Moment bounds for a ligand-centred triangle of ions of spin 1, 1/2 and 1/2, with an extra electron

The cluster has six orbitals and nine electrons, with model parameters in eV:
- ion A: orbitals d₁ and d₂ at ε = −4.8; U = 4, J = 0.6
- ions B and C: orbital d₁ at ε = −2; U = 4
- ligand L: orbitals x and y at ε = −8; U = 4, J = 0.8
Each atom has Σ εᵢnᵢ + U Σ nᵢ↑nᵢ↓, plus Kanamori's (U − 5J/2)nᵢnⱼ − 2J Sᵢ·Sⱼ + J(c†ᵢ↑c†ᵢ↓cⱼ↓cⱼ↑ + h.c.) for each pair of its orbitals. The hopping −t Σσ (c†ᵢσ cⱼσ + h.c.) has t = 1.5 for A(d₁)–L(x); t = −0.75 for B(d₁)–L(x) and C(d₁)–L(x); t = 1.3 for B(d₁)–L(y); t = −1.3 for C(d₁)–L(y).

E(S) is this finite model's lowest energy with total spin S, measured from −25.4 eV, the rounded minimum without hopping. Do high-degree operators on single atoms or bilinears between atoms give the better lower bound?

Bounds are rounded outwards (lower ones down, upper ones up). Gaps and percentages come from the printed numbers, and those marked ≤ are rounded up.

Writing n(s) for n electrons with spin s, the interacting atoms have these lowest energies at and near their fillings:
- A: 1(1/2) at −4.8; 2(0) at −6.2; 2(1) at −7.4; 3(1/2) at −5.4
- B and C: 0(0) at 0; 1(1/2) at −2; 2(0) at 0
- L: 2(0) at −12.8; 2(1) at −14.4; 3(1/2) at −16; 4(0) at −16

Without hopping, a lowest state has 2(1) on A, 1(1/2) on B, 2(0) on C and 4(0) on L, at −7.4 − 2 − 16. With it, numerical eigenvectors give E(1/2) ≤ −2.2325 and E(3/2) ≤ −2.0977. For certified lower bounds we minimize ⟨H⟩ over symmetric moments that make ⟨X†Y⟩ positive semidefinite for X and Y in one list for the whole cluster, in a state annihilated by Σnᵢ − 9, by the total Sᶻ − S and S⁺, and by operators that lead to an impossible sector. The list always has 1, c, c† and the bilinears within each atom.

One route adds the bilinears between atoms, which gives the D, Q and G conditions. The other makes each interacting atom's density matrix positive, and adds the spin-½ parts of its cubic operators c†cc and quintic ones c†c†ccc, with adjoints, in which just one orbital, a hopping one, appears an odd number of times. For example, with A's orbitals numbered in order, the commutator of c₁↑ with that atom's energy is −4.8c₁↑ + 4n₁↓c₁↑ + 2.2n₂↑c₁↑ + 2.8n₂↓c₁↑ − 0.6S⁻₂c₁↓ + 0.6c†₁↓c₂↓c₂↑. Spin dressing adds Sᶻc↑ + S⁻c↓, with an ion's spin and another atom's hopping electron.

constraints | moments for each S | seconds | E(1/2) ≥ | E(3/2) ≥ | gap/|E(1/2)|
atomic density matrices | 176, 176 | 0.2 | −3.276 | −2.1845 | 47%
those + cubic | 386, 386 | 1.3 | −2.607 | −2.1020 | 17%
those + cubic + quintic | 706, 706 | 4.5 | −2.570 | −2.1020 | 15%
DQG | 578, 578 | 2.2 | −2.2363 | −2.0978 | 0.17%
DQG + atomic density matrices | 590, 590 | 6.1 | −2.2363 | −2.0978 | 0.17%
both routes | 1024, 1024 | 20 | −2.2362 | −2.0978 | 0.17%
both + spin dressing | 1575, 1575 | 52 | −2.2358 | −2.0978 | 0.15%

For the doublet, which hopping takes down to −2.23 eV, the atomic route leaves 89 times the gap that DQG does. The trial states put the quartet 134.8 meV above the doublet, and the table proves at least 134.7 meV. These are some uncertified optimal moments for S = 1/2, each rounded on its own, where a hop is Σσ (c†c + h.c.).

mean of | first row | with cubic | DQG | last row | trial state, symmetrized
electrons in A(d₁) | 1.000 | 1.189 | 0.944 | 0.941 | 0.936
electrons in A(d₂) | 2.000 | 1.666 | 1.968 | 1.981 | 1.989
electrons in B(d₁) | 1.390 | 1.359 | 1.316 | 1.312 | 1.310
electrons in C(d₁) | 1.390 | 1.359 | 1.316 | 1.312 | 1.310
electrons in L(x) | 1.481 | 1.752 | 1.673 | 1.673 | 1.672
electrons in L(y) | 1.739 | 1.677 | 1.782 | 1.782 | 1.783
spin squared on A | 0.750 | 0.933 | 0.609 | 0.601 | 0.596
spin squared on B | 0.457 | 0.478 | 0.510 | 0.513 | 0.515
spin squared on C | 0.457 | 0.478 | 0.510 | 0.513 | 0.515
hop A(d₁)–L(x) | 1.441 | 0.842 | 0.990 | 0.992 | 0.993
hop B(d₁)–L(x) | −0.707 | −0.329 | −0.564 | −0.567 | −0.571
hop B(d₁)–L(y) | 0.621 | 0.806 | 0.578 | 0.581 | 0.580
hop C(d₁)–L(x) | −0.707 | −0.329 | −0.564 | −0.567 | −0.571
spin product of A and B | −0.195 | −0.174 | −0.259 | −0.260 | −0.264

Scaling every hopping changes the comparison as follows.

S | factor | E(S) ≤ | with cubic | gap | DQG | gap
1/2 | 0.25 | −0.1786 | −0.2389 | 34% | −0.417 | 133%
1/2 | 0.5 | −0.6353 | −0.867 | 36% | −0.820 | 29%
1/2 | 2 | −6.68640 | −7.030 | 5.1% | −6.68739 | 0.015%
1/2 | 4 | −16.87752 | −17.116 | 1.4% | −16.87777 | ≤0.01%
3/2 | 0.25 | −0.19860 | −0.2006 | 1.0% | −0.19861 | ≤0.01%
3/2 | 0.5 | −0.69568 | −0.7034 | 1.1% | −0.69569 | ≤0.01%
3/2 | 2 | −5.42800 | −5.4291 | 0.020% | −5.42801 | ≤0.01%
3/2 | 4 | −12.55832 | −12.55851 | ≤0.01% | −12.55833 | ≤0.01%